Is there a gap in a weighted Fredkin chain?

Each site of an infinite chain has the states |u⟩, |d⟩, and H = Σhᵢ, where hᵢ acts on 3 consecutive sites as P₁ + 2P₂ + P₃, with orthogonal projectors on
P₁: |udu⟩ − 2|uud⟩
P₂: |dud⟩ − 2|udd⟩
P₃: |uuu⟩
Bound Δ, the infimum of the positive spectrum over all finite defects and domain walls between zero-energy states.

All bounds are rounded outwards (lower ones down, upper ones up). The percentage width comes from the printed bounds, as does the percentage after “at least”, which is rounded down.

The moves conserve the count N(d). Up to period 3, the repeating pattern on which no term acts is d.

Upper bounds. H maps a finite defect in such patterns only to other shapes and positions of it, and any positive level among these is at least Δ (z is the Bloch phase per step, tried at ±1). A search of hundreds of defects for low levels gave this example:
- …ddd u ddd… only hops, in steps of 1. On it 5H = 10 − 4z − 4z⁻¹. At z = 1 this is 2/5.

On 4 sites, h₁+h₂ splits the strings on which it acts into connected classes:
uuuu: 2
uuud uudu uduu: [[9,−2,0], [−2,5,−2], [0,−2,1]]/5, characteristic polynomial (x − 1)(25x² − 50x + 1), eigenvalues (5 − 2√6)/5, 1, (5 + 2√6)/5
uudd udud: [[12,−6], [−6,3]]/5, eigenvalues 0, 3
uddu duud dudu: [[8,0,−4], [0,4,−2], [−4,−2,3]]/5, characteristic polynomial x(25x² − 75x + 48), eigenvalues 0, (15 − √33)/10, (15 + √33)/10
uddd dudd ddud: [[8,−4,0], [−4,10,−4], [0,−4,2]]/5, eigenvalues 0, 6/5, 14/5
duuu: 1

On 5 sites, h₁+h₂+h₃ has these lowest classes:
uuuud uuudu uuduu uduuu: [[14,−2,0,0], [−2,10,−2,0], [0,−2,5,−2], [0,0,−2,6]]/5, characteristic polynomial (x − 2)(25x³ − 125x² + 172x − 64), eigenvalues 0.608, 1.41, 2, 2.98
uuudd uudud uuddu uduud ududu: [[17,−6,0,0,0], [−6,7,0,−2,0], [0,0,12,0,−6], [0,−2,0,5,−2], [0,0,−6,−2,4]]/5, characteristic polynomial 625x⁵ − 5625x⁴ + 16775x³ − 18675x² + 6456x − 36, eigenvalues 0.00567, 0.625, 1.34, 3.06, …
udduu duuud duudu duduu: [[8,0,0,−4], [0,9,−2,0], [0,−2,5,−2], [−4,0,−2,3]]/5, characteristic polynomial 125x⁴ − 625x³ + 995x² − 495x + 8, eigenvalues 0.0167, 0.937, 1.93, 2.11
udddu duddu dduud ddudu: [[8,−4,0,0], [−4,10,0,−4], [0,0,4,−2], [0,−4,−2,3]]/5, characteristic polynomial x(25x³ − 125x² + 182x − 80), eigenvalues 0, 0.861, 1.32, 2.82
udddd duddd ddudd dddud: [[8,−4,0,0], [−4,10,−4,0], [0,−4,10,−4], [0,0,−4,2]]/5, characteristic polynomial x(x − 2)(25x² − 100x + 68), eigenvalues 0, (10 − 4√2)/5, 2, (10 + 4√2)/5

Lower bounds. Let εₘ be the least nonzero level of m consecutive terms with open ends. Terms more than 2 apart commute, so their products are ≥ 0, and ‖h‖ ≤ 2. Squaring the block and adding its translates, as Knabe did, then gives Δ ≥ (mεₘ − 2² × 2)/(m − 2), which no length below makes positive. More flexibly, a semidefinite program makes Σᵢⱼhᵢhⱼ/(m − |i − j|) − γΣhᵢ/m + Y⊗1 − 1⊗Y ≥ 0 on the block, where Y acts on the excited states of m − 1 terms, within each class of strings that they connect. Over all translates Y cancels and only distant products are missing, so H² ≥ γH and Δ ≥ γ.
m | largest matrix | εₘ ≥ | in the class of | unknowns in Y | γ | seconds
3 | 5 | 0.00566 | uuudd | 15 | fails (≈ −0.55) | 0.03
4 | 9 | 0.00453 | uudddu | 60 | fails (≈ −0.082) | 0.04
5 | 14 | 0.00431 | uuddddu | 210 | 0.0161 | 0.2
6 | 28 | 0.00426 | uudddddu | 735 | 0.0265 | 0.4
7 | 48 | 0.00425 | uuddddddu | 2541 | 0.0325 | 5
8 | 90 | 0.00425 | uudddddddu | – | not run | 0.09
9 | 165 | 0.00424 | uuddddddddu | – | not run | 0.2

What mattered at m = 6. Each version of that inequality is limited by a worst block state (uncertified), whose products at distance 0, 1, … add up to about the best γ, in units of its energy. With Y = 0 it has ≈0, ≈0, <1, 71, 9, 20% of its energy on successive terms, whereas Y forces equal shares.
version | % of its energy in the leading parts of h | products by distance | γ
Y = 0 | P₃: 55, P₁: 26, P₂: 19 | 1.185, −0.169, −1.551, 0.003, 0.0002, ≈0 | none
no products beyond distance 2 | P₃: 50, P₂: 32, P₁: 18 | 1.322, −0.307, −1.189 | none
full | P₃: 65, P₂: 23, P₁: 12 | 1.2302, −0.2486, −1.0722, 0.0755, 0.0383, 0.0035 | 0.0265

So 0.0325 ≤ Δ ≤ 2/5, a width of 92% of the upper bound. The level ε₉ ≤ 0.00425, with ≈0, ≈0, ≈0, ≈0, ≈0, <1, 74, 8, 18% of its energy on successive terms, lies at least 86% below Δ: the ends put it inside the bulk gap.